Rydberg blockade on a 25-site patch of the honeycomb lattice, at detuning Δ = 2

25 atoms sit on a triangular grid of spacing 1 (dots are empty):
 1   .   .   .   .   .   .
   2   3   .   4   .   .
 5   .   6   7   .   8   .
   9  10   .  11  12   .
 .   .  13  14   .  15  16
   .  17   .  18  19   .
 .   .  20  21   .  22   .
   .  23   .  24  25   .
A radius of 2.3 blockades 98 pairs. No such pair may be doubly excited. In units of half the Rabi frequency, H = −Σ σˣᵢ − Δk on the allowed configurations, where k counts excited atoms and Δ = 2. Bound the lowest energy E₀.

Bounds, including those on Hψ/ψ, ⟨k⟩ and the cliques' levels, are rounded outwards (lower ones down, upper ones up) unless marked ≈. Widths come from the printed bounds.

Keeping the blockade only inside the cliques {1}, {2,3,5,6,9,10}, {4,7,8,11,12}, {13,14,17,18,20,21}, {15,16,19,22}, {23}, {24,25} enlarges the space, which can only lower the energy. Each clique is then a superatom whose drive grows as √size, with lowest level −(2 + √(4 + 4×6))/2 > −3.646, −(2 + √(4 + 4×5))/2 > −3.45, −(2 + √(4 + 4×4))/2 > −3.237, −(2 + √(4 + 4×2))/2 > −2.733 and −(2 + √(4 + 4×1))/2 > −2.415, so E₀ ≥ −2×3.646 − 3.45 − 3.237 − 2.733 − 2×2.415 = −21.542.

Off-diagonal elements are ≤ 0, so E₀ ≥ min Hψ/ψ for any ψ > 0 (Barta). The N(k) configurations with k excitations leave at most F(k) atoms free to be excited. Take ψ = 0.88ᵏ. Then Hψ/ψ (last column) is lowest for an excited set that leaves the most free:
k | N | such a set | its free atoms | F | −k/0.88 − 2k − 0.88F ≥
0 | 1 | {} | {1…25} | 25 | −22
1 | 25 | {1} | {4,6…25} | 21 | −21.62
2 | 202 | {1,9} | {4,7,8,11,12,14,15,16,18…25} | 16 | −20.36
3 | 641 | {1,9,23} | {4,7,8,11,12,14,15,16,18,19,22,25} | 12 | −19.97
4 | 778 | {1,9,23,25} | {4,7,8,11,12,14,15,16} | 8 | −19.59
5 | 316 | {1,4,16,23,25} | {9,10,13,14} | 4 | −19.21
6 | 35 | {1,4,9,14,16,23} | {25} | 1 | −19.7
7 | 1 | {1,4,9,14,16,23,25} | {} | 0 | −21.96
So this ψ gives E₀ ≥ −22.00. From above, ψ = 7.4ᵏ weights the rows by N×54.76ᵏ, mostly k = 5 (6.0%), k = 6 (36.5%) and k = 7 (57.2%). The unrounded weights give ⟨k⟩ ≥ 6.50586, so E₀ ≤ −(2 + 2/7.4)⟨k⟩ ≤ −14.77.

Now let ψ be any function of k. Barta gives E₀ ≥ −19.64 if every ratio r(k) = ψ(k+1)/ψ(k) has F(k)r(k) ≤ 19.64 − 2k − k/r(k−1). Rounding each down:
  r(0) = 19.64/25 → 0.785
  r(1) = (19.64 − 2 − 1/0.785)/21 → 0.779
  r(2) = (19.64 − 4 − 2/0.779)/16 → 0.817
  r(3) = (19.64 − 6 − 3/0.817)/12 → 0.83
  r(4) = (19.64 − 8 − 4/0.83)/8 → 0.852
  r(5) = (19.64 − 10 − 5/0.852)/4 → 0.942
  r(6) = (19.64 − 12 − 6/0.942)/1 → 1.27
and finally 19.64 − 14 − 7/1.27 ≈ 0.13 ≥ 0. This is a tridiagonal eigenproblem with squared off-diagonals (k+1)F(k) = 25, 42, 48, 48, 40, 24, 7. Rayleigh's upper bound replaces F(k) by its mean (k+1)N(k+1)/N(k), giving 25, 2²×202/25 ≈ 32.3, 3²×641/202 ≈ 28.6, 4²×778/641 ≈ 19.4, 5²×316/778 ≈ 10.2, 6²×35/316 ≈ 3.99, 7²×1/35 ≈ 1.40.

Barta's and Rayleigh's bounds, each optimized separately, with parameters counted after symmetry and widths relative to the 3.0358 that driving provably gains below −14:
  ψ(k), from the two tridiagonal eigenvalues (7 parameters): [−19.6310, −15.0720], 150%
  a factor per excited atom (24 parameters, 0.3 s): [−18.9266, −17.0175], 63%
  × a function of k (30 parameters, 0.2 s): [−17.7641, −17.0232], 24%
  × a factor per free atom (52 parameters, 1 s): [−17.2091, −17.0338], 5.8%
  eigenvector (all 1999 configurations): [−17.0359, −17.0358]

With 52 parameters, the ψ found by minimizing ⟨H⟩ has min Hψ/ψ ≈ −20.44, while Barta's best ψ has ⟨H⟩ ≈ −16.94.

Elsewhere ψ(k) gives [−5.14, −4.53] at Δ = −4, [−12.07, −9.19] at Δ = 0 and [−140.36, −140.07] at Δ = 20. For large Δ the ends approach −7Δ − 7/Δ and −7Δ − 1.40/Δ.